The first gap of the optical superlattice −cos 2x − 0.6 cos 4x

An atom on the infinite line has H = −d²/dx² + V with V = −cos 2x − 0.6 cos 4x, of period π, in recoil units. Bound the gap between bands 1 and 2.

Bounds are rounded outwards (lower ones down, upper ones up). Percentages, and bounds on the gap for this V, come from the printed numbers.

V is even, so by Floquet theory gap n lies between the levels aₙ and bₙ that grow out of cos nx and sin nx. Here they are a₁ and b₁, of antiperiod π. Adding the amplitudes gives V ≥ v = −1.6.

a₁ is the lowest level among cos x, cos 3x, cos 5x, …, where
V cos x = −0.5 cos x − 0.8 cos 3x − 0.3 cos 5x
V cos 3x = −0.8 cos x − 0.5 cos 5x − 0.3 cos 7x
V cos 5x = −0.3 cos x − 0.5 cos 3x − 0.5 cos 7x − 0.3 cos 9x
Twice the mean of f(H − E)g, for f and g up to cos 5x, is the matrix

  [0.5 − E, −0.8, −0.3]
  [−0.8, 9 − E, −0.5]
  [−0.3, −0.5, 25 − E]

At E = 0.421 its pivots in Gaussian elimination (exact in sign) are 0.0790, 0.478 and −2.76. As one is negative, min–max gives a₁ < 0.421. On the omitted waves H − E ≥ q² + v − E, where q ≥ 7 is the wave number. So the Schur complement is at least the matrix minus Σ uuᵀ/(q² + v − E), with u each wave's column of couplings. For the lower bound take E = 0.42:

omitted | u | denominator
cos 7x | (0, −0.3, −0.5) | 49 − 1.6 − 0.42 = 46.98
cos 9x | (0, 0, −0.3) | 81 − 1.6 − 0.42 = 78.98

The entries that change are
(2, 2): 8.58 − 0.09/46.98 ≈ 8.5781
(2, 3): −0.5 − 0.15/46.98 ≈ −0.5032
(3, 3): 24.58 − 0.25/46.98 − 0.09/78.98 ≈ 24.5735

The pivots become 0.0800, 0.578 and 2.22. As none is negative, a₁ ≥ 0.42.

b₁ is the lowest level among sin x, sin 3x, sin 5x, …, where
V sin x = 0.5 sin x − 0.2 sin 3x − 0.3 sin 5x
V sin 3x = −0.2 sin x − 0.5 sin 5x − 0.3 sin 7x
V sin 5x = −0.3 sin x − 0.5 sin 3x − 0.5 sin 7x − 0.3 sin 9x
Up to sin 5x the matrix is

  [1.5 − E, −0.2, −0.3]
  [−0.2, 9 − E, −0.5]
  [−0.3, −0.5, 25 − E]

At E = 1.491 its pivots are 0.00900, 3.06 and −3.25. As one is negative, b₁ < 1.491. For the lower bound take E = 1.49:

omitted | u | denominator
sin 7x | (0, −0.3, −0.5) | 49 − 1.6 − 1.49 = 45.91
sin 9x | (0, 0, −0.3) | 81 − 1.6 − 1.49 = 77.91

The entries that change are
(2, 2): 7.51 − 0.09/45.91 ≈ 7.5080
(2, 3): −0.5 − 0.15/45.91 ≈ −0.5033
(3, 3): 23.51 − 0.25/45.91 − 0.09/77.91 ≈ 23.5034

The pivots become 0.0100, 3.51 and 2.45. As none is negative, b₁ ≥ 1.49.

So 1.069 ≤ b₁ − a₁ ≤ 1.071. With other numbers of waves in each sector:

waves | a₁ | b₁ | uncertainty/gap | time
1 | [0.404, 0.501] | [1.489, 1.501] | 10% | 3 ms
2 | [0.4201, 0.4254] | [1.4901, 1.4947] | 0.93% | 3 ms
3 | [0.420483, 0.420510] | [1.4904868, 1.4904919] | 0.0030% | 3 ms
4 | [0.42048390, 0.42048418] | [1.49048694, 1.49048718] | 4.9×10⁻⁵% | 3 ms

The gap therefore lies in [1.07000276, 1.07000328].

A band's Wannier function is centred on x = 0 if its two edges have the same parity, and on π/2 otherwise (Kohn, Zak). Certified with up to 24 waves, and rounded outwards:

band | bottom | top | centre
1 | a₀ ≥ −0.147 | a₁ ≤ 0.421 | 0
2 | b₁ ≥ 1.490 | a₂ ≤ 3.814 | π/2
3 | b₂ ≥ 4.275 | b₃ ≤ 8.988 | 0

Changing one amplitude:

amplitude of cos 4x | a₁ − b₁
0.6 | [−0.922, −0.921]
0 | [−0.997, −0.996]
−0.3 | [−1.04, −1.03]
−0.6 | [−1.08, −1.07]
−1.2 | [−1.15, −1.14]
−1.8 | [−1.21, −1.20]